Order of two Bloch levels at Γ in a hexagonal lattice with space group P3̄m1

A particle in the infinite continuum has H = −∇² + V, with

V = 0.1 C₁ − 0.1 C₂
C₁ = cos x + cos y + cos(x − y)
C₂ = cos(x − z) + cos(y + z) + cos(x − y + z)

The coordinates are the phases bᵢ·r of the cell's reciprocal basis, so ∇² = ∂x² + ∂x∂y + ∂y² + 0.25∂z², with energies in units of ħ²b₁²/2m. Reciprocal vectors G = (h, j, l) have integer entries, and |G|² = h² + hj + j² + 0.25l².

At Bloch vector k = (0, 0, 0), sector A is odd under (x, y, z) → (−y, −x, z) and (−x, −y, −z). Sector B is odd under (−x + y, y, z) and (x − y, −y, −z). Bound their lowest levels, E_A and E_B, and Δ = E_B − E_A.

Bounds are rounded outwards (lower ones down, upper ones up). Percentages and bounds on Δ come from the printed numbers.

Term by term V ≥ −(0.1×3 + 0.1×3) = −0.6, and subdividing the cell proves V ≥ v = −0.451.

Sector A has symmetrized waves of kinetic energy 1, 1.25, 1.25, …, of which twelve are needed.

function | kinetic energy t | mean square
f₁ = sin x + sin y | 1 | 1
f₂ = sin(x + z) + sin(y − z) | 1.25 | 1
f₃ = sin(x − z) + sin(y + z) | 1.25 | 1
f₄ = sin(2x − y) − sin(x − 2y) | 3 | 1
f₅ = sin(x + y) | 3 | 1/2
f₆ = sin(2x − y + z) − sin(x − 2y + z) | 3.25 | 1
f₇ = sin(x + y) cos z | 3.25 | 1/4
f₈ = sin 2x + sin 2y | 4 | 1
f₉ = sin(2x − y + 2z) − sin(x − 2y + 2z) | 4 | 1
f₁₀ = sin(x + y) cos 2z | 4 | 1/4
f₁₁ = sin(2x + z) + sin(2y − z) | 4.25 | 1
f₁₂ = sin(2x − z) + sin(2y + z) | 4.25 | 1

C₁f₁ = (1/2) f₁ + (1/2) f₄ + f₅ + (1/2) f₈
C₂f₁ = (1/2) f₂ + (1/2) f₆ + f₇ + (1/2) f₁₂
Vf₁ = 0.05 f₁ − 0.05 f₂ + 0.05 f₄ + 0.1 f₅ − 0.05 f₆ − 0.1 f₇ + 0.05 f₈ − 0.05 f₁₂
C₁f₂ = (1/2) f₃ + (1/2) f₆ + f₇ + (1/2) f₁₁
C₂f₂ = (1/2) f₁ + (1/2) f₈ + (1/2) f₉ + f₁₀
Vf₂ = −0.05 f₁ + 0.05 f₃ + 0.05 f₆ + 0.1 f₇ − 0.05 f₈ − 0.05 f₉ − 0.1 f₁₀ + 0.05 f₁₁

So f₁ has energy θ = 1 + 0.05 = 1.05, and squared couplings (after normalization) w₂ = 0.05² = 0.0025, w₄ = 0.05² = 0.0025, w₅ = 0.1²/2 = 0.005, w₆ = 0.05² = 0.0025, w₇ = 0.1²/4 = 0.0025, w₈ = 0.05² = 0.0025 and w₁₂ = 0.05² = 0.0025. Orthogonal to f₁ and f₂, H ≥ t + v ≥ 1.25 − 0.451 = 0.799. So E = 0.793 is a lower bound if the Schur complement of H − E on f₁ and f₂ is nonnegative. Each other function lowers that by at most the product of its couplings over t + v − E, which leaves [[a, b], [b, c]], with
a = 0.257 − 0.0075/1.756 − 0.005/2.006 − 0.0025/2.756 − 0.0025/3.006 ≥ 0.2484
c = 0.457 − 0.0025/0.006 − 0.005/2.006 − 0.0075/2.756 − 0.0025/3.006 ≥ 0.0342
|b| = |−0.05 + 0.005/2.006 + 0.0025/2.756| ≤ 0.0467
As a > 0 and ac ≥ b², E_A ≥ 0.793. From above, f₁ + u f₂ has energy (1.05 − 0.1 u + 1.25 u²)/(1 + u²), and u = 0.24 gives E_A ≤ 1.039.

Sector B starts at t = 1, 1.25, 1.25, …, of which eleven are needed.

function | t | mean square
g₁ = cos x − cos(x − y) | 1 | 1
g₂ = cos(x + z) − cos(x − y − z) | 1.25 | 1
g₃ = cos(x − z) − cos(x − y + z) | 1.25 | 1
g₄ = cos(x − 2y) − cos(x + y) | 3 | 1
g₅ = sin(2x − y) sin z | 3.25 | 1/4
g₆ = cos(x − 2y − z) − cos(x + y + z) | 3.25 | 1
g₇ = cos 2x − cos(2x − 2y) | 4 | 1
g₈ = sin(2x − y) sin 2z | 4 | 1/4
g₉ = cos(x − 2y − 2z) − cos(x + y + 2z) | 4 | 1
g₁₀ = cos(2x + z) − cos(2x − 2y − z) | 4.25 | 1
g₁₁ = cos(2x − z) − cos(2x − 2y + z) | 4.25 | 1

C₁g₁ = −(1/2) g₁ − (1/2) g₄ + (1/2) g₇
C₂g₁ = −(1/2) g₂ − g₅ − (1/2) g₆ + (1/2) g₁₁
Vg₁ = −0.05 g₁ + 0.05 g₂ − 0.05 g₄ + 0.1 g₅ + 0.05 g₆ + 0.05 g₇ − 0.05 g₁₁
C₁g₂ = −(1/2) g₃ − g₅ − (1/2) g₆ + (1/2) g₁₀
C₂g₂ = −(1/2) g₁ + (1/2) g₇ − g₈ − (1/2) g₉
Vg₂ = 0.05 g₁ − 0.05 g₃ − 0.1 g₅ − 0.05 g₆ − 0.05 g₇ + 0.1 g₈ + 0.05 g₉ + 0.05 g₁₀

Here θ = 1 − 0.05 = 0.95, and w₂ = 0.05² = 0.0025, w₄ = 0.05² = 0.0025, w₅ = 0.1²/4 = 0.0025, w₆ = 0.05² = 0.0025, w₇ = 0.05² = 0.0025 and w₁₁ = 0.05² = 0.0025. Keeping g₁ and g₂, with E = 0.793 below 1.25 − 0.451:
a = 0.157 − 0.0025/1.756 − 0.005/2.006 − 0.0025/2.756 − 0.0025/3.006 ≥ 0.1513
c = 0.457 − 0.0025/0.006 − 0.005/2.006 − 0.0075/2.756 − 0.0025/3.006 ≥ 0.0342
|b| = |0.05 + 0.005/2.006 + 0.0025/2.756| ≤ 0.0534
As a > 0 and ac ≥ b², E_B ≥ 0.793. From above, g₁ + u g₂ has energy (0.95 + 0.1 u + 1.25 u²)/(1 + u²), and u = −0.16 gives E_B ≤ 0.942.

So far −0.246 ≤ Δ ≤ 0.149, which leaves the order open. Now let P project on a sector's n functions of least kinetic energy, listed above or not. Ritz's upper bound ignores the rest. Schur's lower bound keeps the couplings to them, but lowers V to −0.451 among them. Aronszajn's lowers W = V + 0.451 ≥ 0 to WP(PWP)⁻¹PW, and also bounds the second level, which Temple's inequality needs.

sector | n | Ritz (upper) | Schur | Aronszajn | Temple | (upper − best lower)/splitting | time
A | 1 | 1.05 | 0.78 | 0.79 | no bound | 273% | 4 ms
A | 3 | 1.0376 | 1.0288 | 1.0290 | 0.9426 | 9.0% | 4 ms
A | 7 | 1.0335 | 1.0301 | 1.0301 | 0.9895 | 3.6% | 4 ms
A | 16 | 1.0317 | 1.0305 | 1.0305 | 1.0137 | 1.3% | 5 ms
A | 41 | 1.03073445 | 1.03073387 | 1.03073387 | 1.03070952 | 0.00061% | 7 ms
B | 1 | 0.95 | 0.78 | 0.78 | no bound | 179% | 4 ms
B | 3 | 0.9417 | 0.9343 | 0.9345 | 0.8823 | 7.6% | 4 ms
B | 11 | 0.9377 | 0.9353 | 0.9353 | 0.9138 | 2.5% | 5 ms
B | 26 | 0.9356549 | 0.9356448 | 0.9356450 | 0.9354329 | 0.010% | 6 ms
B | 60 | 0.93564571 | 0.93564562 | 0.93564562 | 0.93564300 | 9.5×10⁻⁵% | 11 ms

Hence −0.09508883 ≤ Δ ≤ −0.09508816, and B is lower. Among all the levels at this k (uncertified), E_A is shared by bands 9 and 10 and E_B is shared by bands 5 and 6.

First-order perturbation theory gives Δ = −0.1. Second order gives 1.05 − 0.0025/0.25 − 0.0075/2 − 0.005/2.25 − 0.0025/3 − 0.0025/3.25 ≈ 1.032425 for A, which is provably too high, by about 1.8% of |Δ|. For B it gives 0.95 − 0.0025/0.25 − 0.0025/2 − 0.005/2.25 − 0.0025/3 − 0.0025/3.25 ≈ 0.934925, which is provably too low, by about 0.76% of |Δ|.

Against E_A ≈ 1.030734, at n = 7 the Ritz value, 1.033454, is 0.002720 too high and the Schur bound, 1.030129, is 0.000605 too low. The omitted part of the state has mean kinetic energy 3.6 and mean potential 0.01 (uncertified), where the bound assumes −0.451. Giving every omitted function the least of their kinetic energies, 3.25, makes the Schur bound 1.029273, which multiplies its error by 2.4. Using the floor −0.6 instead makes the Schur bound 1.029873, which multiplies its error by 1.4.